Quantum bond vibrations in a C₂₀H₁₄ skeleton with three six-membered rings and one eight-membered ring

In a Su–Schrieffer–Heeger model without Coulomb terms, 20 π electrons in all, each of spin ½, move on 20 carbon atoms, bonded along 1–2–3–4–5–6–7–8–9–10–11–12–1, 4–9, 6–16–15–14–13–7, 13–20–19–18–17–14. The one-electron matrix h has −t on each of the 23 bonds, and each t is the coordinate of its own untruncated oscillator, with the potential (t − 1)²/κ and the quantum ω. In units of an unstrained bond's hopping, κ = 1 and ω = 0.05. Enclose the ground energy E, counted from the free oscillators' zero-point energy.

Bounds are rounded outwards (lower ones down, upper ones up), and both terms of a bond's energy are rounded so as to lower it. The tables' gaps come from the printed numbers.

At t = 1, det(x + h) = x²⁰ − 23x¹⁸ + 221x¹⁶ − 1162x¹⁴ + 3674x¹² − 7212x¹⁰ + 8732x⁸ − 6237x⁶ + 2374x⁴ − 381x² + 9. The occupied Hückel levels are −2.480, −2.162, −1.801, −1.577, −1.502, −1.342, −1.145, −0.811, −0.627, −0.168, which before rounding give −27.228. A Lewis structure that doubles 1–12, 2–3, 4–9, 5–6, 7–8, 10–11, 13–20, 14–17, 15–16, 18–19, at t = 2, gives E ≤ −10·3 = −30.

At any geometry the electrons' energy is at least −tr|X|, with X = h − μ, and tr|X| ≤ tr(A + XA⁻¹X)/2 for every matrix A > 0. That is quadratic in the t's, so H lies above a set of softened harmonic oscillators. For μ = 0 and a diagonal A, each atom adds −A/2. A bond gains −ct², with c the mean of 1/A on its two atoms, and its ground energy is −c/(1 − κc) + (ω/2)(√(1 − κc) − 1).
A = 2.5, as in McClelland's bound, gives E ≥ −20·1.25 − 23(0.6667 + 0.0057) = −40.4652. Better, take A = 2.4 on the 14 atoms with two bonds and 2.8 on the six atoms with three bonds:
nine bonds of type 2–2: c = 5/12, 1 − κc = 7/12, energy −0.7143 − 0.006
ten bonds of type 2–3: c = 65/168, 1 − κc = 103/168, energy −0.6311 − 0.0055
four bonds of type 3–3: c = 5/14, 1 − κc = 9/14, energy −0.5556 − 0.005
So E ≥ −(14·2.4 + 6·2.8)/2 − 9·0.7203 − 10·0.6366 − 4·0.5606 = −40.2911.

From above, relaxing the bonds to t = 1 + κp, with p the bond order, moves the levels to −3.87, −3.41, −2.91, −2.55, −2.43, −2.11, −1.79, −1.38, −1.12, −0.68, at an elastic cost of 8.721. From the unrounded levels, that determinant gives E ≤ −35.800, and mixing in states with one phonon and one electron–hole pair gives E ≤ −35.846 (50 ms). The unrounded levels' HOMO–LUMO gap goes from 0.336 to 1.364. The tables give upper minus lower bound relative to the upper bound's gain over Hückel, here 8.618. The choice A = |X|, with μ at the Fermi level, makes the inequality exact at one geometry. At the relaxed one its diagonal is 2.12, 2.14, 2.09, 2.42, 2.08, 2.46, 2.42, 2.10, 2.42, 2.09, 2.14, 2.12, 2.44, 2.47, 2.14, 2.15, 2.15, 2.21, 2.20, 2.16. The first two rows are worked above, and each later bound is a separate certificate with a full matrix A.
A | E ≥ | gap
a number | −40.4652 | 54%
by number of bonds | −40.2911 | 52%
|X| with every t ≈ 1.59 | no bound: the oscillators are unstable | undefined
|X| at the relaxed geometry | −36.008 | 1.9%
optimized (20 ms) | −36.007 | 1.9%

At the relaxed geometry the comparison potential touches the true one and is convex, so for classical nuclei that geometry is the global minimum (to 10⁻⁶ in energy). The optimized A leaves frequencies of 0.33 to 0.80 times ω. Against the determinant it loses 0.207, 0.65% of that in the potential's minimum and 99.35% in zero-point energy, while the phonon admixture gains 0.046. Uncertified:
bonds | Hückel p | relaxed t | mean t in the lower bound
1–2, 11–12 | 0.47 | 1.34 | 1.36
1–12 | 0.78 | 1.88 | 1.86
2–3 | 0.81 | 1.89 | 1.87
3–4 | 0.39 | 1.30 | 1.32
4–5 | 0.69 | 1.72 | 1.71
4–9 | 0.50 | 1.51 | 1.50
5–6 | 0.53 | 1.54 | 1.54
6–7 | 0.55 | 1.59 | 1.58
6–16 | 0.53 | 1.46 | 1.47
7–8 | 0.55 | 1.55 | 1.56
7–13 | 0.48 | 1.43 | 1.43
8–9 | 0.68 | 1.72 | 1.71
9–10 | 0.40 | 1.31 | 1.32
10–11 | 0.80 | 1.89 | 1.87
13–14 | 0.53 | 1.58 | 1.57
13–20 | 0.58 | 1.57 | 1.57
14–15 | 0.52 | 1.46 | 1.46
14–17 | 0.57 | 1.57 | 1.56
15–16 | 0.75 | 1.81 | 1.81
17–18 | 0.71 | 1.73 | 1.73
18–19 | 0.62 | 1.59 | 1.59
19–20 | 0.71 | 1.73 | 1.72

one change | range of relaxed t | E ≥, relaxed A | E ≥, optimized A | E ≤ | gap
ω = 0.03 | as above | −35.926 | −35.925 | −35.828 | 1.1%
ω = 0.3 | as above | −37.042 | −36.995 | −36.045 | 11%
ω = 0.5 | as above | −37.869 | −37.743 | −36.177 | 17%
ω = 1 | as above | −39.936 | −39.481 | −36.444 | 33%
κ = 0.1 | 1.04 to 1.08 | −28.105 | −28.105 | −28.078 | 3.2%
κ = 0.2 | 1.07 to 1.17 | −28.980 | −28.979 | −28.930 | 2.9%
κ = 0.3 | 1.11 to 1.25 | −29.854 | −29.853 | −29.785 | 2.7%
κ = 1.2 | 1.35 to 2.08 | −37.781 | −37.780 | −37.600 | 1.7%
κ = 1.5 | 1.41 to 2.38 | −40.454 | −40.452 | −40.246 | 1.6%